Classical spins with Dzyaloshinskii–Moriya, compass and single-ion terms on the fcc lattice, with J₁, D₁, K₂ and A

The infinite fcc lattice consists of the integer points (x, y, z) with x + y + z even, with metric R² = x² + y² + z². Each site has a classical unit vector S in three dimensions, and each pair of class 1 has the energy J₁ S·S′ + D₁ n·(S×S′) and each pair of class 2 has the energy K₂(n·S)(n·S′). For the separation (x, y, z) from S to S′, n is the shortest integer vector along it. Each site adds A S_z².

class | R² | example | pairs per site
1 | 2 | (0,0,0) to (1,1,0) | 6
2 | 4 | (0,0,0) to (2,0,0) | 3

Bound the ground-state energy per site, E₀, for (J₁, D₁, K₂, A) = (−3, −1, 2, −1), (5, 3, 3, 1), (4, −6, 1, 2) and (6, 6, 2, 1).

Decimal bounds are rounded outwards (lower ones down, upper ones up). Gaps come from the printed bounds.

The Luttinger–Tisza method relaxes |S| = 1 on every site to ⟨|S|²⟩ = 1 on average. The energy is then a quadratic form in Fourier modes, so E₀ ≥ min λ(k), where λ is the lowest eigenvalue of Λ = ½ Σ M e^(ik·r), summed over the separations r, with M the matrix of a bond S·MS′ (and twice the single-ion matrix at r = 0). Here k·r = ux + vy + wz. The nonzero upper entries are
Λ(x,x) = 2J₁(cos u cos v + cos u cos w + cos v cos w) + K₂ cos 2u
Λ(x,y) = 2D₁(i cos u sin w + i cos v sin w)
Λ(x,z) = −2D₁(i cos u sin v + i sin v cos w)
Λ(y,y) = 2J₁(cos u cos v + cos u cos w + cos v cos w) + K₂ cos 2v
Λ(y,z) = 2D₁(i sin u cos v + i sin u cos w)
Λ(z,z) = 2J₁(cos u cos v + cos u cos w + cos v cos w) + K₂ cos 2w + A

Symmetric points of the zone, with some exact eigenvalues, are:
k₁ = (0°, 0°, 0°): 6J₁ + K₂ (×2), 6J₁ + K₂ + A
k₂ = (180°, 0°, 0°): K₂ − 2J₁ (×2), K₂ + A − 2J₁
k₃ = (0°, 0°, 180°): K₂ − 2J₁ (×2), K₂ + A − 2J₁
k₄ = (180°, 0°, 90°): A − 2J₁ − K₂, K₂ − 2J₁ (×2)
k₅ = (90°, 90°, 90°): −K₂ (×2), A − K₂

For (−3, −1, 2, −1), the largest singular value of M is √11 in class 1 and 2 in class 2, and the single-ion term is at least −1, so term by term E₀ ≥ −6·√11 − 3·2 − 1 ≥ −26.90.
In floating point, λ = −17, 7, 7, 3, −3 at the symmetric points. The least found is −17.3110, at k = (14°, 14°, 0°). A grid of N steps along each reciprocal period misses at most B(2π/N)²/8, where B sums bounds on Λ's second derivatives in those phases. With B = 45, the grids N = 8, 64, 8192 (refined only where needed, in interval arithmetic) have the least λ = −17, −17.3096, −17.31097, and so prove E₀ ≥ −20.5, −17.364, −17.3110, in 0.8 s. The eigenvector there is elliptical, with axis ratio 0.76.
Parallel spins along (0,0,−1) have energies per site, coupling by coupling, of (−18, 0, 2, −1) and E = −17. Coplanar spins at azimuth k·r on the site at r, with k = (15.2°, 15.2°, 0°), all at polar angle 90° (as whenever none is given), turning right-handedly about (1,1,0) and averaged over a common phase, have energies (−17.1677, −1.4572, 1.8625, −1/2) and E ≤ −17.2624. So −17.3110 ≤ E₀ ≤ −17.2624. Relative to the size of the upper bound, the gaps were 56% (terms) and 0.28% (Luttinger–Tisza).

For (5, 3, 3, 1), the largest singular value of M is √43 in class 1 and 3 in class 2, and the single-ion term is at least 0, so term by term E₀ ≥ −6·√43 − 3·3 ≥ −48.35.
Here λ = 33, −7, −7, −12, −3 at the symmetric points. The least found is −13.0498, at k = (87.2°, 0°, 161.4°). With B = 90, the grids N = 8, 64, 8192 have the least λ = −13, −13.0471, −13.0498, and so prove E₀ ≥ −20.0, −13.16, −13.0499, in 3 s. The eigenvector there is elliptical, with axis ratio 0.30.
Collinear spins, optimized in the 32-site cell with periods (4,0,0), (0,4,0), (0,0,4) (directions not listed), have energies (−10, 0, −3, 0) and E = −13. So −13.0499 ≤ E₀ ≤ −13. The gaps were 272% (terms) and 0.38% (Luttinger–Tisza).

For (4, −6, 1, 2), the largest singular value of M is √88 in class 1 and 1 in class 2, and the single-ion term is at least 0, so term by term E₀ ≥ −6·√88 − 3·1 ≥ −59.29.
Here λ = 25, −7, −7, −7, −1 at the symmetric points. The least found is −19.8444, at k = (0°, 0°, 123.7°). With B = 111, the grids N = 8, 64, 8192 have the least λ = −19.2843, −19.8444, −19.8444, and so prove E₀ ≥ −27.9, −19.98, −19.8445, in 0.8 s.
Coplanar spins with periods (1,1,0), (1,−1,0), (1,0,3), pointing along [−689,−1877,0] at (0,0,0); [219,38,0] at (1,0,1); [−427,512,0] at (0,0,2), have energies (0.0000002, −20.78461, 1, 0) and E ≤ −19.7846. Coplanar spins with k = (0°, 0°, 123.7°), turning right-handedly about (0,0,1) and averaged over a common phase, have energies (−0.8775, −19.9669, 1, 0) and E ≤ −19.8444. So −19.8445 ≤ E₀ ≤ −19.8444. The gaps were 199% (terms) and 0.00050% (Luttinger–Tisza, all from the grid and rounding).

For (6, 6, 2, 1), the largest singular value of M is √108 in class 1 and 2 in class 2, and the single-ion term is at least 0, so term by term E₀ ≥ −6·√108 − 3·2 ≥ −68.36.
Here λ = 38, −10, −10, −13, −2 at the symmetric points. The least found is −19.9411, at k = (0°, 0°, 135°). With B = 132, the grids N = 8, 64, 8192 each have the least λ = −19.9411, and so prove E₀ ≥ −30.2, −20.11, −19.9412, in 5 s.
Coplanar spins with k = (0°, 0°, −135°), turning right-handedly about (0,0,1) and averaged over a common phase, have energies (−4.97056, −16.97056, 2, 0) and E ≤ −19.9411. So −19.9412 ≤ E₀ ≤ −19.9411. The gaps were 243% (terms) and 0.00050% (Luttinger–Tisza, all from the grid and rounding).